Bounds on the magnetization curve of the spin-3/2 Heisenberg antiferromagnet on the bilayer honeycomb lattice, J = (1, 2/3)

Spins 3/2 sit on the infinite bilayer honeycomb lattice. Its 2D cell has four sites (A1 to A4), and A2(−1,0) is A2 shifted by (−1,0) cells. Each cell's eight bonds form two symmetry classes:
class 1, J₁ = 1: A1–A2, A1–A2(−1,0), A1–A2(0,−1), A3–A4, A3–A4(1,0), A3–A4(0,1) (in a layer, making separate nets)
class 2, J₂ = 2/3: A1–A4, A2–A3 (rungs, making dimers)
H = Σ J Sᵢ·Sⱼ − h Σ Sᶻᵢ counts each bond once, with ħ = 1. Bound the ground-state energy per site e at every h ≥ 0, and the field h* at which all spins become polarized.

Decimal bounds and ranges are rounded outwards (lower ends down, upper ends up). Gaps come from the rounded bounds.

Let c₁, c₂ be the mean of ⟨S·S⟩ over each class, and m that of ⟨Sᶻ⟩. Then e = (3/2)c₁ + (1/3)c₂ − hm. A piece with total spin T has Tᶻ ≤ T, so any rising line under its levels, plotted against T, is an operator inequality in Tᶻ. Averaged over the piece's symmetry copies, it holds for these means in any state. S₁, S₂, … are a piece's spins as listed, and a sum of spins shares its letter with its quantum number.

The bond A1–A2 has levels −15/4, −11/4, −3/4, 9/4 at T = 0, 1, 2, 3, so c₁ ≥ max[−15/4, 2m − 15/4, 4m − 19/4, 6m − 27/4].
The bond A1–A4 likewise gives c₂ ≥ max[−15/4, 2m − 15/4, 4m − 19/4, 6m − 27/4].
(a) On the four-arm star {A1, A2, A4, A2(−1,0), A2(0,−1)}, K = S₂+S₃+S₄+S₅ and T = S₁+K give S₁·K = (1/2)T(T+1) − (1/2)K(K+1) − 15/8. Its lowest level for each T is −9/2, −6, −15/2, −9, −21/2, −5, 3/2, 9 at T = 1/2, 3/2, 5/2, 7/2, 9/2, 11/2, 13/2, 15/2, and Tᶻ averages to 5m. So
  3c₁ + c₂ ≥ max[−21/2, (55/2)m − 141/4, (65/2)m − 163/4, (75/2)m − 189/4].
(b) On the square {A1, A3, A2, A4} (opposite corners first), K = S₁+S₂, L = S₃+S₄ and T = K+L give K·L = (1/2)T(T+1) − (1/2)L(L+1) − (1/2)K(K+1). Its lowest level for each T is −12, −11, −9, −6, −2, 3, 9 at T = 0, 1, 2, 3, 4, 5, 6, and Tᶻ averages to 4m. So
  2c₁ + 2c₂ ≥ max[−12, 4m − 12, 8m − 13, 12m − 15, 16m − 18, 20m − 22, 24m − 27].
(c) On the three-arm star {A1, A2, A2(−1,0), A2(0,−1)}, K = S₂+S₃+S₄ and T = S₁+K give S₁·K = (1/2)T(T+1) − (1/2)K(K+1) − 15/8. Its lowest level for each T is −15/4, −21/4, −27/4, −33/4, −17/4, 3/4, 27/4 at T = 0, 1, 2, 3, 4, 5, 6, and Tᶻ averages to 4m. So
  3c₁ ≥ max[−33/4, 16m − 81/4, 20m − 97/4, 24m − 117/4].

Minimizing e under these, with c₁ ≤ 9/4, c₂ ≤ 9/4 and |m| ≤ 3/2, gives a broken line:
h | optimal c₁, c₂ | optimal m | e ≥
0 to 4/3 | −11/4, −9/4 | 3/8 | −39/8 − (3/8)h
4/3 to 20/3 | −11/4, −7/4 | 1/2 | −113/24 − (1/2)h
20/3 to 22/3 | −7/4, −5/4 | 3/4 | −73/24 − (3/4)h
22/3 to 31/3 | −3/4, −1/4 | 1 | −29/24 − h
31/3 to 11 | 3/4, 3/4 | 5/4 | 11/8 − (5/4)h
above 11 | 9/4, 9/4 | 3/2 | 33/8 − (3/2)h
As e is concave in h, and its slope is at least −3/2, only the corners need proof, each by a positive combination of the inequalities. For example:
  h = 0: e = (1/3)(3c₁ + c₂) + (1/2)c₁ ≥ −7/2 − 11/8 = −39/8
  h = 22/3: e = (7/6)(c₁ − 4m) + (1/3)(c₁ + c₂ − 8m) ≥ −133/24 − 3 = −205/24
  h = 11: e = (3/2)(c₁ − 6m) + (1/3)(c₂ − 6m) ≥ −81/8 − 9/4 = −99/8

Trial states give upper bounds. In the cone state the spins have azimuth 0° at A1, 180° at A2, 0° at A3, 180° at A4 in every cell, and one polar angle θ. So e ≤ −(33/8) sin²θ + (33/8) cos²θ − (3/2)h cos θ, which is least at cos θ = (1/11)h, up to 1.
State 1 has A1 and A3 down and the rest up: c₁ = −9/4, c₂ = −9/4 and m = 0, so e ≤ −33/8.
State 2 has all spins up: c₁ = 9/4, c₂ = 9/4 and m = 3/2, so e ≤ 33/8 − (3/2)h.

The pieces are added one at a time below. Gaps are relative to 4.125, the size of the trial energy at h = 0. The last column is what the inequalities allow once e is at most the trial energy, before that is rounded.
h | e ≥ from bonds | with (a) | with (b) | with (c) | e ≤ | gap | m over its saturated value
0 | −6.875 | −5.375 | −5.375 | −4.875 | −4.125 (state 1) | 18% | ≤ 0.40
2 | −6.875 | −5.875 | −5.813 | −5.709 | −4.397 (cone) | 32% | ≤ 0.52
4 | −7.042 | −6.938 | −6.709 | −6.709 | −5.215 (cone) | 36% | 0.05 to 0.67
6 | −8.042 | −8.000 | −7.709 | −7.709 | −6.579 (cone) | 27% | 0.18 to 0.77
8 | −9.375 | −9.375 | −9.209 | −9.209 | −8.488 (cone) | 17% | 0.31 to 0.87
10 | −11.375 | −11.375 | −11.209 | −11.209 | −10.943 (cone) | 6.4% | 0.60 to 0.96

Above h = 11 the lower bound equals the polarized state's energy, so h* ≤ 11. The cone is lower than that state up to h = 11. So h* = 11 exactly.